Weighted cluster bounds for the Hubbard model on the two-leg ladder at n = 3/4

Spin-½ electrons move on an infinite one-dimensional lattice with sites A and B in each cell. Each cell's bonds, with the far end's cell offset in brackets, are of two types:
  α (legs): A–A(1), B–B(1)
  β (rungs): A–B
Each site has three bonds.

  H = −Σ_bonds t T_ij + Σ_sites U d_i,

with T_ij = Σ_σ (c†_iσ c_jσ + h.c.), n_i = n_i↑ + n_i↓ and d_i = n_i↑ n_i↓. Here t = 1 and U = 4. There are n = 3/4 electrons per site, or 3/2 per cell, and e is the ground-state energy per site. How well do clusters of 2 to 8 sites, and stars, bound e from below?

Bounds are rounded outwards (lower ones down, upper ones up), and levels are rounded down unless marked “about”. Unless stated otherwise, gaps and percentages come from the printed numbers.

Single bonds. Sharing each site's terms equally among its bonds writes H − μ Σ n_i, with μ = −1.3, as a sum of two-site operators h.
  α, 2 per cell: h = −T_12 + (4/3)(d_1 + d_2) + (13/30)(n_1 + n_2). Its covalent and even ionic singlets form [[13/15, −2], [−2, 2.2]]. With N = 0 to 4 electrons the lowest levels are 0, −17/30, 23/15 − (2/3)√10 ≥ −0.5749, 49/30 and 4.4.
  β, 1 per cell: the same h as α.
A cell has ⟨Σ n_i⟩ = 1.5, so e ≥ [2 × (−0.5749) − 0.5749 − 1.3 × 1.5]/2 ≥ −1.8374.

Stars. Give each site its own terms, with μ = 0.5, and half of each of its bonds. Its neighbours then enter through a single orbital 2, with hopping ½√(Σt²).
  Σt² = 3 × 1², so h = −√0.75 T_12 + 4 d_1 − 0.5 n_1, with lowest levels 0, −0.25 − 0.25√13 ≥ −1.1514, −1.7010, 1.25 − 0.25√61 ≥ −0.7026 and 3 for N = 0 to 4.
So e ≥ [2 × (−1.7010) + 0.5 × 1.5]/2 = −1.3260.

Upper bounds come from trial states. Uncorrelated sites, filled at random so as to minimize just the on-site terms, have energy 0. A Hartree–Fock state in a tripled cell (local spins up to 0.21, hardly any net spin) gives e ≤ −0.8260. Matrix-product states of bond dimension 16, 40 and 100 give e ≤ −0.9162, −0.9463 and −0.9583. A gap is the distance from a lower bound to −0.9583, relative to the energy 0.9583 gained over the uncorrelated sites.

Anderson's clusters. Averaging a ground state over the lattice's symmetries keeps its energy and gives equivalent terms equal means. All sites are equivalent. So if a cluster operator h has the same total coefficient, for each type of term, as one cell of H − μ Σ n_i, then 2e − 1.5μ = ⟨h⟩, which is at least the lowest level λ of h over all sectors of particle number and Sᶻ. Each bound has its own best μ, and a cluster's means refer to a mixture of the lowest states of h with the right density. The table gives the lower bound on e when each total is shared equally, and when the shares are optimized. Sites are named by position, so B1 is site B of cell 1.
row | sites | shape | bonds | largest sector | equal weights | optimized | gap | seconds
(a) | A0 B0 A1 | path | 1α 1β | 9 | −1.7482 | −1.6481 | 72% | <0.1
(b) | A0 B0 A1 B1 | 4-ring | 2α 2β | 36 | −1.3592 | −1.3592 | 42% | <0.1
(c) | A0 A1 B1 A2 | star | 2α 1β | 36 | −1.3661 | −1.2914 | 35% | <0.1
(d) | A0 B0 A1 B1 A2 | 4-ring, one dangling site | 3α 2β | 100 | −1.2469 | −1.1726 | 22% | 0.2
(e) | A0 B0 A1 B1 A2 B2 | two 4-rings | 4α 3β | 400 | −1.1230 | −1.0892 | 14% | 0.3
(f) | A0 B0 A1 B1 A2 B2 A3 | two 4-rings, one dangling site | 5α 3β | 1225 | −1.1463 | −1.0777 | 12% | 2
(g) | A0 B0 A1 B1 A2 B2 A3 B3 | three 4-rings | 6α 4β | 4900 | −1.1298 | −1.0675 | 11% | 3
With equal weights (f) and (g) each lose to some smaller cluster. Optimized, (e) with 6 sites beats every equal-weight row. At equal size, optimized (c) beats (b) despite having fewer bonds.

Number the sites as listed, from 1. Row (a) has bonds α 13, β 12. Its optimized weights, at μ = 0.31, round to
  h = −2 T_13 − T_12 + 4.48 d_1 + 0.91 d_2 + 2.61 d_3 − 0.02 n_1 − 0.51 n_2 − 0.09 n_3.
With 0, 1, 2, … electrons the lowest levels are about 0.00, −2.34, −3.762, −3.760, −3.16, 0.91, 6.76. The proved minimum gives e ≥ [−3.7618 + 0.31 × 1.5]/2 = −1.6484. A separate certificate, not shown, has less rounded coefficients, and its own minimum over all particle numbers gives −1.6481.

Row (d) has bonds α 13 24 35, β 12 34. Its optimized weights, at μ = 0.49, round to
  h = −0.83 T_13 − 0.33 T_24 − 0.84 T_35 − 0.35 T_12 − 0.65 T_34 + 1.58 d_1 + 0.69 d_2 + 3.83 d_3 + 0.79 d_4 + 1.11 d_5 − 0.42 n_1 − 0.03 n_2 − 0.4 n_3 − 0.1 n_4 − 0.03 n_5.
The levels are about 0.00, −1.71, −2.85, −3.078, −3.082, −3.01, −2.39, −1.49, −0.38, 2.00, 6.04. The proved minimum gives e ≥ [−3.0825 + 0.49 × 1.5]/2 ≥ −1.1738. A separate certificate with less rounded coefficients gives −1.1726.

Row (e) has bonds α 13 24 35 46, β 12 34 56. Its optimized weights, at μ = 0.35, round to
  h = −2(T_13 + T_24 + T_35 + T_46)/4 − 0.47(T_12 + T_56)/2 − 0.53 T_34 + 3.27(d_1 + d_2 + d_5 + d_6)/4 + 4.73(d_3 + d_4)/2 − 0.22(n_1 + n_2 + n_5 + n_6)/4 − 0.48(n_3 + n_4)/2.
The levels are about 0.00, −1.28, −2.27, −2.50, −2.704, −2.703, −2.61, −1.91, −1.04, 0.01, 1.28, 3.68, 6.60. The proved minimum gives e ≥ [−2.7042 + 0.35 × 1.5]/2 = −1.0896. A separate certificate with less rounded coefficients gives −1.0892.

Row (g) has bonds α 13 24 35 46 57 68, β 12 34 56 78. In its certificate, at μ = 0.15, h is the sum over rows of the coefficient times the average of the operators.
operators | equal share | mean at equal shares (uncertified) | optimized coefficient, rounded
T_ij on α bonds, total −2:
  T_13, T_24, T_57, T_68 | 2/3 | 1.21 | −1
  T_35, T_46 | 1/3 | 1.02 | −1
T_ij on β bonds, total −1:
  T_12, T_78 | 1/2 | 0.70 | −0.23
  T_34, T_56 | 1/2 | 0.29 | −0.77
d_i, total 8:
  d_1, d_2, d_7, d_8 | 1/2 | 0.05 | 1.46
  d_3, d_4, d_5, d_6 | 1/2 | 0.08 | 6.54
n_i, total −0.3:
  n_1, n_2, n_7, n_8 | 1/2 | 0.72 | 0.12
  n_3, n_4, n_5, n_6 | 1/2 | 0.78 | −0.42
The levels are about 0.00, −1.05, −1.90, −2.11, −2.28, −2.349, −2.360, −2.21, −2.04, −1.67, −1.27, −0.62, 0.04, 1.34, 2.74, 4.95, 7.40. The proved minimum gives e ≥ [−2.3600 + 0.15 × 1.5]/2 = −1.0675. Equal weights let ⟨T_12⟩ exceed ⟨T_34⟩ by 0.41, and the optimum brings both to about 0.50.

Reweighting (g) gains 0.0623, or 36% of its gap at equal weights. By the unrounded bounds of separate runs, reweighting only T_ij gives 42% of that gain, only d_i gives 10% and only n_i gives 4%. Reweighting all but T_ij gives 10%, all but d_i gives 47% and all but n_i gives 90%.

The gap 0.1092 of (g) splits among the terms of H by the difference of their uncertified means:
term | coefficient per site | mean in the bound | in the best trial state | part of the gap
T_ij on α bonds | −1 | 1.0683 | 0.8688 | 0.1995
T_ij on β bonds | −0.5 | 0.5008 | 0.6627 | −0.0810
d_i | 4 | 0.0628 | 0.0605 | −0.0092
These approximate parts add up to 0.1093.

Result: −1.0675 ≤ e ≤ −0.9583, a gap of 11%. The lower bound comes from row (g), as worked above. The best mean-field energy found, −0.8260, is too high by 0.1323 to 0.2415.